A renormalized lower bound for a spin-½ chain with XXX, YIY, XZ and ZX terms

Each site n ∈ ℤ has a spin ½, with Pauli matrices Xₙ, Yₙ, Zₙ, and

H = Σₙ [XₙXₙ₊₁Xₙ₊₂ + 0.75 YₙYₙ₊₂ + XₙZₙ₊₁ + 0.25 ZₙXₙ₊₁].

Bound the ground-state energy per site, e, by consistent marginals that a matrix-product tensor compresses.

Bounds are rounded outwards (lower ones down, upper ones up). Gaps come from the printed numbers.

Take the matrix-product state with A(↑) = [[20, 3], [−3, −12]] and A(↓) = [[−14, 5], [−5, 7]]. On the entries 11, 12, 22 of a symmetric M, its transfer map M → ΣAMAᵀ is [[596, −20, 34], [10, −372, −1], [34, 2, 193]], with leading eigenvalue 598.65. Contracting with the left and right fixed points [[0.923, −0.009], [−0.009, 0.077]] and [[0.923, 0.009], [0.009, 0.077]] (shown rounded) gives ⟨XₙXₙ₊₁Xₙ₊₂⟩ = −0.77968, ⟨YₙYₙ₊₂⟩ = −0.05167, ⟨XₙZₙ₊₁⟩ = −0.36130 and ⟨ZₙXₙ₊₁⟩ = −0.36130, so e ≤ −1.2700. Bond dimension χ = 48 gives e ≤ −1.32563. The best product state found has −1.23190, which puts the correlation energy at about 0.09373. Gaps to −1.32563, in brackets below, are fractions of that.

Minimizing the energy over density matrices of a window whose left and right marginals agree gives e ≥ −1.856 on 3 sites (566%), −1.506 on 4 (192%), −1.352 on 5 (28%), −1.339 on 6 (14%) and −1.3294 on 7 (4.0%), the last in 2 s.

Beyond six sites, keep only ω = (1⊗W⊗1)ρ(1⊗W⊗1)ᵀ, of side 4χ², where W sends the inner spins to the product of their matrices: ↑↑ → [[391, 24], [−24, 135]], ↑↓ → [[−295, 121], [102, −99]], ↓↑ → [[−295, −102], [−121, −99]], ↓↓ → [[171, −35], [35, 24]], and so on. If R and L multiply in one more spin's matrix on the right and on the left, the next length's ω′ ⪰ 0 has tr_right ω′ = (1⊗R)ω(1⊗R)ᵀ and tr_left ω′ = (L⊗1)ω(L⊗1)ᵀ. The true state meets all these conditions whatever the tensor, so each entry below is a lower bound on e. A column ends when it stalls, closes the gap or grows costly.

sites | side of ρ | the tensor above | a χ = 3 tensor with energy −1.3212 | a χ = 4 tensor with energy −1.32493
8 | 256 | −1.337 (12%), 0.2 s | −1.3294 (4.0%), 0.7 s | −1.3294 (4.0%), 3 s
12 | 4096 | −1.337 (12%), 0.3 s | −1.3267 (1.1%), 1 s | −1.32603 (0.43%), 11 s
16 | 65536 | not run | −1.32657 (1.0%), 2 s | −1.32594 (0.33%), 26 s
24 | 2²⁴ | not run | −1.32657 (1.0%), 4 s | −1.32594 (0.33%), 55 s

Compression leaves a gap of 0.00031 at best in this table, 12 times smaller than the 0.00377 of seven full sites. A random χ = 2 tensor gives −1.339 (14%) on 12 sites. Altogether −1.32594 ≤ e ≤ −1.32563. The lower bound comes from the table's entry for 24 sites and χ = 4, and the upper from the state with χ = 48, by separate certificates that are not printed.

uncertified mean | optimum on 24 sites, χ = 4 | a trial state of large χ
XₙXₙ₊₁Xₙ₊₂ | −0.7160 | −0.7170
YₙYₙ₊₂ | −0.2040 | −0.2019
XₙZₙ₊₁ | −0.3670 | −0.3671
ZₙXₙ₊₁ | −0.3596 | −0.3602